A lower bound from overlapping impurity models for 1,8-naphthyridine in the Hubbard model

The molecule is C₈H₆N₂, with the SMILES c1cnc2ncccc2c1. Its 10 heavy atoms, numbered in that order, have one π orbital each, and the 11 bonds are 1–2–…–10, 1–10 and 4–9. The Hamiltonian is H = −t Σ hᵢⱼ + Σ εᵢnᵢ + U Σ nᵢ↑nᵢ↓, where hᵢⱼ = Σσ (c†ᵢσ cⱼσ + h.c.) hops along a bond. Here t = 1 and U = 1, so energies are in units of t. The site energy εᵢ is −0.5 on nitrogens 3 and 5, and 0 elsewhere.

We bound E₀, the lowest energy of this finite lattice model with 10 π electrons, by writing H as small impurity models plus free electrons.

Bounds are rounded outwards (lower ones down, upper ones up). Gaps and their percentages come from the printed numbers.

The Hückel levels are −2.416, −1.712, −1.459, −1, −0.812, 0.460, 1, 1.145, 1.565 and 2.230, so 10 free electrons close a shell below a gap of 1.272. The best determinant found gives −12.2705 and a Lanczos vector of spin 0 over 63,504 determinants gives E₀ ≤ −12.4302. The difference, 0.1597, serves as the correlation energy.

Let P be the spin-summed density matrix of free electrons at a temperature τ. For τ = 0.2, the best of seven tried for single atoms, the chemical potential is −0.15 and the occupations, each rounded from its full value, are over 1.99 (×3), 1.97, 1.93, 0.09, 0.01 and under 0.01 (×3). In P, atom i is tied to just one other orbital, its bath fᵢ ∝ Σ Pᵢⱼcⱼ over j ≠ i. Since n↑n↓ = 0.5(n − 1)² + 0.5(n − 1), we take from H, for each atom, the two-orbital piece 0.5(nᵢ − 1)² − vΣσ(c†ᵢσfᵢσ + h.c.) + a(nᵢ − 1) + b(Σσ f†ᵢσfᵢσ − 1), with fᵢ normalized. What remains has no interaction, and the lowest energies of all the parts add up to a lower bound, although the fᵢ overlap. A piece's lowest energy is taken over all electron numbers. Below, fᵢ is row i of 100P, rounded and without its smallest entries, for the first of the equivalent atoms; v, a and b are tuned; and the slack is the piece's mean in the symmetry-averaged trial state less its bound.

atoms | fᵢ ∝ | v | a | b | energy ≥ | slack
1, 7 | 70c₁₀ + 62c₂ − 23c₄ − 15c₈ + 13c₆ − 3c₃ | 0.42 | 0.39 | 0.38 | −0.6265 | 0.015
2, 6 | 68c₃ + 62c₁ − 23c₉ − 14c₅ + 13c₇ + 8c₁₀ + 6c₆ − 5c₈ − 4c₄ | 0.44 | −0.27 | −0.39 | −0.6694 | 0.013
3, 5 | 68c₂ + 55c₄ − 32c₁₀ − 14c₆ − 7c₅ + 5c₈ − 3c₁ | 0.35 | −0.01 | 0.24 | −0.5144 | 0.018
4 | 55c₃ + 55c₅ + 52c₉ − 23c₁ − 23c₇ − 4c₂ − 4c₆ + 3c₈ + 3c₁₀ | 0.58 | −0.15 | −0.23 | −0.9384 | 0.012
8, 10 | 70c₇ + 55c₉ − 32c₅ − 15c₁ + 8c₆ − 5c₂ + 5c₃ + 4c₁₀ + 3c₄ | 0.37 | −0.26 | −0.36 | −0.5364 | 0.019
9 | 55c₈ + 55c₁₀ + 52c₄ − 23c₂ − 23c₆ | 0.57 | 0.5 | 0.49 | −0.9172 | 0.013

The 10 pieces add up to at least −6.549. H's one-body matrix less theirs has eigenvalues e = −1.4867, −0.7828, −0.6030, −0.1039, −0.1000, −0.0970, −0.0937, 0.3136, 0.7157 and 1.1876, and the remainder is Σ e(n − 1) over those orbitals, plus Σεᵢ + (U/2)(10 − 10) = −1. With 10 electrons Σ e(n − 1) is at least −5.103, so E₀ ≥ −1 − 5.103 − 6.549 = −12.652. The 10 pieces' slacks add up to 0.155, which is 70% of the 0.2218 between this and the upper bound. The pieces take so much hopping that the gap at the Fermi level shrinks from 1.272 to almost nothing in the remainder.

With P unrounded, τ sets how far the baths reach. A piece can also be a bond with its baths (orthogonalized to it and each other), any one-body terms and tuned shares of U. Each bound is found and verified in about 0.4 s for atoms and 1.6 s for bonds, and gaps are shares of the correlation energy.

τ | neighbours' share of Σ Pᵢⱼ², i ≠ j | E₀ ≥ from 10 atoms | gap | E₀ ≥ from 11 bonds | gap
0.1 | 86% | −12.6391 | 131% | −12.5132 | 52%
0.2 | 88% | −12.6285 | 124% | −12.5053 | 47%
0.3 | 90% | −12.6454 | 135% | −12.5072 | 48%
0.5 | 95% | −12.7179 | 180% | −12.5232 | 58%
0.7 | 97% | −12.8439 | 259% | −12.5377 | 67%
1 | 99% | −12.9759 | 342% | −12.5486 | 74%
2 | 99.9% | −13.1151 | 429% | −12.5755 | 91%

At τ = 0.2, the 14 connected triples with their baths (up to six orbitals, 55 s) give E₀ ≥ −12.4471, a gap of 11%. Without baths, the bounds and gaps are −14.6833 (1411%) for atoms, −14.0573 (1019%) for bonds, −13.2470 (511%) for triples and −12.6756 (154%) for connected sets of four. At best, −12.4471 ≤ E₀ ≤ −12.4302. At other U, the best of those temperatures give:

U | best determinant | E₀ ≤ | τ | E₀ ≥ from atoms | gap | τ | E₀ ≥ from bonds | gap
0.5 | −13.5324 | −13.5720 | 0.1 | −13.6250 | 134% | 0.1 | −13.5926 | 52%
2 | −9.753 | −10.404 | 0.5 | −11.064 | 101% | 0.7 | −10.624 | 34%
4 | −6.137 | −7.405 | 1 | −8.776 | 108% | 1 | −7.820 | 33%
8 | −3.700 | −4.580 | 2 | −6.008 | 162% | 2 | −4.976 | 45%